A two-electron GaSb quantum dot in a magnetic field

Two electrons move in a continuous plane with ħω₀ = 3 meV of parabolic confinement and a perpendicular field of 0.7 T. GaSb is modelled by one band with m* = 0.041, dielectric constant 15.7 and |g*| = 9, taking 1 hartree = 27211.4 meV and μ_B = 0.057884 meV/T as exact. Is the ground state a singlet or a triplet?

Bounds on ε, on energies and on the fields at which levels change order are rounded outwards (lower ones down, upper ones up). Percentages come from the printed bounds.

In meV, ½ħω_c = 0.057884 × 0.7/0.041 = 0.988263, ħω = √(3² + 0.988263²) = 3.15859, and the effective hartree is 27211.4 × 0.041/15.7² = 4.52622. So the relative motion is p² + r²/4 + λ/r with λ = √(4.52622/3.15859) = 1.19707. If λ/r raises its lowest level of angular momentum m by ε, the energy is 3.15859(2 + m + ε) − 0.988263m, less 9 × 0.057884 × 0.7 = 0.36467 for the triplets of odd m. Only m ≥ 0 can win.

In the free state, Bazley gives ε ≥ min(λ/⟨r⟩, 2), and first order ε ≤ λ⟨r⟩/(2m + 1). The tangent 1/r ≥ 3/2a − r²/2a³ leaves an oscillator.
m | ⟨r⟩ | Bazley | a | tangent | first order
0 | √(π/2) | 0.955 | 1.7 | 1.0562 + 1(√0.5127 − 1), so 0.772 | 1.501
1 | (3/2)√(π/2) | 0.636 | 2.1 | 0.8551 + 2(√0.7415 − 1), so 0.577 | 0.751
2 | (15/8)√(π/2) | 0.509 | 2.5 | 0.7182 + 3(√0.8468 − 1), so 0.478 | 0.563

Now let f be that state times n powers of r. Rayleigh–Ritz gives upper bounds, and the inner projection λ/r ≥ λ|g⟩⟨g|r|g⟩⁻¹⟨g|, on the functions g = (free Hamiltonian − energy)f, gives lower ones.
m | at λ = 0 | simple bounds | n = 8
0 | 6.317 | [9.333, 11.059] | [9.97041, 9.97042]
1 | 8.123 | [10.131, 10.495] | [10.35789, 10.35790]
2 | 10.658 | [12.265, 12.437] | [12.38683, 12.38684]
The tangent at a = 2.9 puts m = 3 above 13.783 even with the Zeeman term, and rises by about 2.0 for each further m. So the ground state is the m = 0 singlet, with the m = 1 triplet 0.38747 to 0.38749 meV higher. Of the listed m, the simple bounds would leave m = 0 and 1 open.

The first five m have these energies at other fields, where a higher m may lie lower.
B (T) | ħω | λ | m = 0 | m = 1 | m = 2 | m = 3 | m = 4
0 | √(9 + 0²) = 3.000 | 1.228 | [9.541, 9.542] | [11.175, 11.176] | [13.683, 13.684] | [16.418, 16.419] | [19.248, 19.249]
0.175 | √(9 + 0.2471²) = 3.010 | 1.226 | [9.569, 9.570] | [10.871, 10.872] | [13.233, 13.234] | [15.639, 15.640] | [18.323, 18.324]
0.35 | √(9 + 0.4941²) = 3.040 | 1.220 | [9.651, 9.652] | [10.635, 10.636] | [12.868, 12.869] | [14.966, 14.967] | [17.522, 17.523]
1.05 | √(9 + 1.482²) = 3.346 | 1.163 | [10.474, 10.475] | [10.313, 10.314] | [12.201, 12.202] | [13.237, 13.238] | [15.467, 15.468]
1.4 | √(9 + 1.977²) = 3.593 | 1.122 | [11.131, 11.132] | [10.463, 10.464] | [12.264, 12.265] | [12.859, 12.860] | [15.016, 15.017]
2.1 | √(9 + 2.965²) = 4.218 | 1.036 | [12.776, 12.777] | [11.196, 11.197] | [12.946, 12.947] | [12.787, 12.788] | [14.930, 14.931]

These selected pairs of levels provably change order:
m | n | between (T) | width/upper end | time
0 and 1 | 2 | 0.9424 and 0.9464 | 0.42% | 0.27 s
0 and 1 | 3 | 0.94421 and 0.94434 | 0.014% | 0.25 s
0 and 1 | 4 | 0.94426 and 0.94428 | 0.0021% | 0.26 s
1 and 3 | 8 | 4.86189 and 4.86190 | 0.00021% | 0.35 s